A moment bootstrap for the t–J model on a chain with triangles and five sites per cell at n = 4/5

Spin-½ electrons move on an infinite one-dimensional lattice with sites A, B, C, D and E in each cell, and the operators c are projected so that no site is doubly occupied. Each cell's bonds, with the far end's cell offset in brackets, are of four types:
  α: A–B, B–C, B–D
  β: A–C, A–D, C–D
  γ: B–E, B–E(1)
  δ: E–E(1)
Coordination numbers are 3 for A, C and D, 5 for B, and 4 for E.

  H = Σ_bonds [−t T_ij + J(S_i·S_j − (1/4) n_i n_j)],

with T_ij = Σ_σ (c†_iσ c_jσ + h.c.), n_i = n_i↑ + n_i↓ and S_i the spin at i. Here t = −1 and J = 2. There are n = 4/5 electrons per site, or 4 per cell, and e is the ground-state energy per site. Which families of operators raise the lower bound on e most?

Bounds on e are rounded outwards (lower ones down, upper ones up), and a tiny safety margin can shift even round values. Gaps and percentages come from the rounded bounds.

For any operators O_a, the matrix ⟨O_a† O_b⟩ is positive semidefinite. The expectation values (moments) of a ground state averaged over the symmetries of H obey this. So the least energy of all symmetric moments that do, and that have the given density, is a lower bound, which a sum of squares certifies. Sites are named by position, so B1 is site B of cell 1. The equations of motion
  [c↑(A0), H] = [c↑(B0) + c↑(C0) + c↑(D0)] − 0.5 [n(B0) + n(C0) + n(D0)] c↑(A0) + ([S(B0) + S(C0) + S(D0)]·σ c(A0))↑ − 0.5 n(A0) [c↑(B0) + c↑(C0) + c↑(D0)] + (S(A0)·σ [c(B0) + c(C0) + c(D0)])↑,
  [c↑(B0), H] = [c↑(A0) + c↑(C0) + c↑(D0) + c↑(E0) + c↑(E1)] − 0.5 [n(A0) + n(C0) + n(D0) + n(E0) + n(E1)] c↑(B0) + ([S(A0) + S(C0) + S(D0) + S(E0) + S(E1)]·σ c(B0))↑ − 0.5 n(B0) [c↑(A0) + c↑(C0) + c↑(D0) + c↑(E0) + c↑(E1)] + (S(B0)·σ [c(A0) + c(C0) + c(D0) + c(E0) + c(E1)])↑,
  [c↑(E1), H] = [c↑(B0) + c↑(E0) + c↑(B1) + c↑(E2)] − 0.5 [n(B0) + n(E0) + n(B1) + n(E2)] c↑(E1) + ([S(B0) + S(E0) + S(B1) + S(E2)]·σ c(E1))↑ − 0.5 n(E1) [c↑(B0) + c↑(E0) + c↑(B1) + c↑(E2)] + (S(E1)·σ [c(B0) + c(E0) + c(B1) + c(E2)])↑
suggest which O to try, with σ the Pauli matrices.

Positive density matrices on single bonds, kept throughout, give e ≥ −2.9188. At that optimum the amplitudes g = ⟨c†_i↑ c_j↑⟩ around site B have Σg² = 3 × 0.083² + 2 × 0.038² ≈ 0.024, within Pauli's limit ⟨n↑⟩(1 − ⟨n↑⟩) = 0.451 × 0.549 ≈ 0.248. Operators are taken from windows: those of radius 0 to 4, counted in bonds, around the sites B0 E0 hold 2, 8, 15, 25 and 35 sites. Taking as O every c_i and c†_i in the largest window gains nothing at this precision. That optimum has Σg² = 3 × 0.083² + 2 × 0.038² ≈ 0.024. The site is empty, spin up or spin down with probabilities 0.099, 0.4505 and 0.4505, and Cauchy–Schwarz limits Σg² to 0.099 × 0.4505 ≈ 0.045.

Upper bounds come from trial states. Uncorrelated sites, filled at random, have energy −0.576. A Fermi sea with one fixed spin direction on each site (a net spin of 0.15 per site) gives e ≤ −1.2499. Matrix-product states of bond dimension 16, 40 and 100 give e ≤ −1.5232, −1.5319 and −1.5324. A gap is the distance from a lower bound to −1.5324, relative to the energy −0.576 + 1.5324 = 0.9564 gained over the uncorrelated sites.

Each round now tries every remaining family and keeps the best. One-site operators fill the window of radius 2, and the others that of radius 1, which has 12 bonds. Here a pair i, j is a bond; a triple i, j, k is any three connected sites; l is two bonds from i; ñ_i = n_i − 2/3. Adjoints and all spin components are included. The 5-site ρ is the density matrix of the sites A0 B0 C0 E0 E1. A ground state also has ⟨[H, O]⟩ = 0, which is tried for number-conserving O of low degree whose equation needs no new moments. Each entry is the rise of the rounded lower bound, in percent of the distance 1.3864 from −2.9188 to the upper bound, and 0 stands for anything under 0.05.
family | new moments at first | round 1 | round 2 | round 3
{n_i, S_i, c†_i c_j} | 149 | 78.6 | 0.4 | 0.2
c_i c_j | 37 | 0 | 0.2 | 0
ñ_i c_j | 167 | 0.1 | 1.2 | 0.8
S_i c_j | 212 | 91.0 | kept | kept
S_i S_j | 44 | 42.6 | 0.1 | 0.1
ñ_i ñ_j | 24 | 0 | 0 | 0
c†_i c_j c_k | 967 | 0 | 1.6 | 1.0
c_i c_l | 38 | 0 | 0 | 0
S_i S_l | 39 | 0 | 0 | 0
5-site ρ | 189 | 69.9 | 2.3 | kept
⟨[H, O]⟩ = 0 | 0 | no equations | no equations | 0
Once S_i c_j is in, the gain from c†_i c_j c_k grows from 0% to 1.6%. Once S_i c_j is in, the gain from ñ_i c_j grows from 0.1% to 1.2%. Most of what {n_i, S_i, c†_i c_j} offered in round 1 is also supplied by S_i c_j. Most of what 5-site ρ offered in round 1 is also supplied by S_i c_j.

In the ladder each row adds to those above it. The last columns are some uncertified means at one optimum. Sums and limits use their unrounded values.
added | moments | largest matrix | seconds for this solve alone | lower bound | gap | S_i·S_j on α | T_ij on β | S_i·S_j on β | S_i·S_j on γ | S_i·S_j on δ | Σg² | its Cauchy–Schwarz limit
bonds only | 15 | 2 | <0.1 | −2.9188 | 145% | −0.465 | −0.182 | −0.471 | −0.632 | −0.688 | 0.024 | 0.045
c_i | 59 | 35 | <0.1 | −2.9188 | 145% | −0.465 | −0.168 | −0.476 | −0.632 | −0.687 | 0.024 | 0.045
S_i c_j | 271 | 59 | 0.2 | −1.6567 | 13% | −0.141 | −0.303 | −0.186 | −0.185 | −0.276 | 0.016 | 0.064
5-site ρ | 430 | 59 | 0.5 | −1.6252 | 9.7% | −0.138 | −0.225 | −0.211 | −0.166 | −0.269 | 0.016 | 0.074
c†_i c_j c_k | 1499 | 155 | 8 | −1.6108 | 8.2% | −0.147 | −0.242 | −0.199 | −0.156 | −0.273 | 0.012 | 0.066
all the others at once | 2086 | 179 | 14 | −1.5887 | 5.9% | −0.133 | −0.252 | −0.194 | −0.179 | −0.220 | 0.011 | 0.060
A spin with five neighbours has Σ_j S_i·S_j ≥ −1.75. In the row 'c_i', site B holds a spin with probability 0.901, which allows −1.577, yet the sum is −2.659. The later rows respect this to 0.01 at that site.

From the bound −1.6108 after round 3, leaving out S_i c_j costs 0.3002; c_i costs 0.0526; 5-site ρ costs 0.0236; c†_i c_j c_k costs 0.0144.

The gap 0.0563 of the best bound splits among the terms of H by the difference of their uncertified means:
term | coefficient per site | mean in the bound | in the best trial state | part of the gap
T_ij on α bonds | 0.6 | −0.2014 | −0.2951 | −0.0562
S_i·S_j on α bonds | 1.2 | −0.1333 | −0.0546 | 0.0944
n_i n_j on α bonds | −0.3 | 0.6506 | 0.6116 | 0.0117
T_ij on β bonds | 0.6 | −0.2517 | −0.2030 | 0.0292
S_i·S_j on β bonds | 1.2 | −0.1938 | −0.2417 | −0.0575
n_i n_j on β bonds | −0.3 | 0.5760 | 0.5683 | 0.0023
T_ij on γ bonds | 0.4 | −0.1637 | −0.1918 | −0.0112
S_i·S_j on γ bonds | 0.8 | −0.1786 | −0.2134 | −0.0278
n_i n_j on γ bonds | −0.2 | 0.6546 | 0.6688 | −0.0028
T_ij on δ bonds | 0.2 | −0.3591 | −0.2016 | 0.0315
S_i·S_j on δ bonds | 0.4 | −0.2196 | −0.0879 | 0.0527
n_i n_j on δ bonds | −0.1 | 0.5740 | 0.6751 | −0.0101
These approximate parts add up to 0.0562.

Result: −1.5887 ≤ e ≤ −1.5324, a gap of 5.9%. The best mean-field energy found, −1.2499, is too high by 0.2825 to 0.3388.